Hydrogen near a hard hyperbolic hollow

Let r₁ and r₂ be the distances from z = −5 and z = 5 on the axis. An electron is kept to r₁ − r₂ > 5, with ψ = 0 on the boundary and H = −½∇² − 1/r₂, in atomic units. Enclose E, the lowest level with L_z = 2, in the 3D continuum.

Bounds are rounded outwards (lower ones down, upper ones up), as are the least and greatest ratios before they are added. Gaps come from the printed numbers.

Removing the wall gives E ≥ −1/18.

With ξ, η = (r₁ ± r₂)/10 and ψ = (x + iy)² f(ξ)g(η), 2r₁r₂(H − ε)ψ/ψ = α(ξ) + β(η), where
  αf = (1 − ξ²)f″ − 6ξf′ − (50εξ² + 10ξ)f,
  βg = (η² − 1)g″ + 6ηg′ + (50εη² − 10η)g.
For positive f and g that vanish at the wall, min α + min β ≥ 0 proves E ≥ ε, and max α + max β ≤ 0 proves E ≤ ε, since (H − ε)ψ/ψ then has one sign (Barta). Write ε = −p²/50. Put t = (ξ − 1)/(ξ + 1) in f and η = 1 − ½t in g, with derivatives in t from now on. The form f = e^(−pξ)(ξ + 1)^σ u(t), with σ = 5/p − 3, keeps α bounded. When a quotient's numerator and denominator are expanded in t^j(1 − t)^(n − j), it is a weighted mean of the ratios of their coefficients.

At p = 1.09:
  11881αu = −(11881t − 23762t² + 11881t³)u″ − (35643 − 37849.16t − 49595t²)u′ − (83563.4439 + 67643t)u,
  u = 5 + 5t + t²,
  α = (−596032.2195 − 661834.4195t − 50581.1239t² + 7785t³)/[11881(5 + 5t + t²)],
  with ratios −596032.2195/59405 ≈ −10.033, −2449931.078/237620 ≈ −10.310, −3162346.6214/308906 ≈ −10.237, −1300662.7629/130691 ≈ −9.952.
  βg = −(4t − t²)g″ − (12 − 6t)g′ − (11.1881 − 6.1881t + 0.297025t²)g, and a finite β needs g″(1) = −2g′(1),
  g = (1 − t)(17 − 14t + 5t² − t³) = 17 − 31t + 19t² − 6t³ + t⁴,
  β = (181.8023 − 160.1689t + 56.376675t² + 10.28695t³ − 7.673225t⁴ + 0.297025t⁵)/(17 − 14t + 5t² − t³),
  with ratios 181.8023/17 ≈ 10.694, 748.8426/71 ≈ 10.547, 1233.724075/119 ≈ 10.367, 1036.426575/100 ≈ 10.364, 450.3666/42 ≈ 10.723, 80.920825/7 ≈ 11.560.
Since −10.32 + 10.36 > 0, E ≥ −0.023762.

At p = 1.07:
  11449αu = −(11449t − 22898t² + 11449t³)u″ − (34347 − 33593.72t − 49755t²)u′ − (85338.4599 + 70347t)u,
  u = 5 + 6t + t²,
  α = (−632774.2995 − 753795.4394t − 95907.0199t² + 6265t³)/[11449(5 + 6t + t²)],
  with ratios −632774.2995/57245 ≈ −11.054, −2652118.3379/240429 ≈ −11.031, −3501820.7972/320572 ≈ −10.924, −1476211.7588/137388 ≈ −10.745.
  βg = −(4t − t²)g″ − (12 − 6t)g′ − (11.1449 − 6.1449t + 0.286225t²)g,
  g = (1 − t)(22 − 18t + 6t² − t³) = 22 − 40t + 24t² − 7t³ + t⁴,
  β = (234.8122 − 192.204t + 44.22545t² + 17.16635t³ − 7.86225t⁴ + 0.286225t⁵)/(22 − 18t + 6t² − t³),
  with ratios 234.8122/22 ≈ 10.673, 981.857/92 ≈ 10.672, 1623.53145/154 ≈ 10.542, 1344.7407/129 ≈ 10.424, 564.3918/54 ≈ 10.452, 96.423975/9 ≈ 10.714.
Since −10.74 + 10.72 < 0, E ≤ −0.022898.

Polynomials fitted to flatten α and β do better, and are checked exactly. Numerical solutions guide the fits and each ε. The ranges are taken at ε ≈ E, and gaps are relative to the free level's binding 1/18.
degree | range of α | range of β | lower | upper | relative gap | seconds
2 | 0.0043 | 9.9 | −0.030 | −0.016 | 0.25 | 0.1
3 | 3.2e-5 | 1.1 | −0.0247 | −0.0230 | 0.031 | 0.1
4 | 2.0e-7 | 0.074 | −0.023348 | −0.023256 | 0.0017 | 0.1
6 | 1.9e-10 | 8.0e-5 | −0.023298664 | −0.023298564 | 1.8e-6 | 0.1
8 | 9.1e-13 | 1.4e-7 | −0.02329861445 | −0.02329861427 | 3.2e-9 | 0.2
α and β approach the separation constants −10.56 and 10.56 (uncertified).

Scaling the wall and both foci together:
nucleus's z | lower | upper
3.5 | −0.020522 | −0.020521
4.5 | −0.022287 | −0.022286
5 | −0.023299 | −0.023298
7 | −0.028297 | −0.028296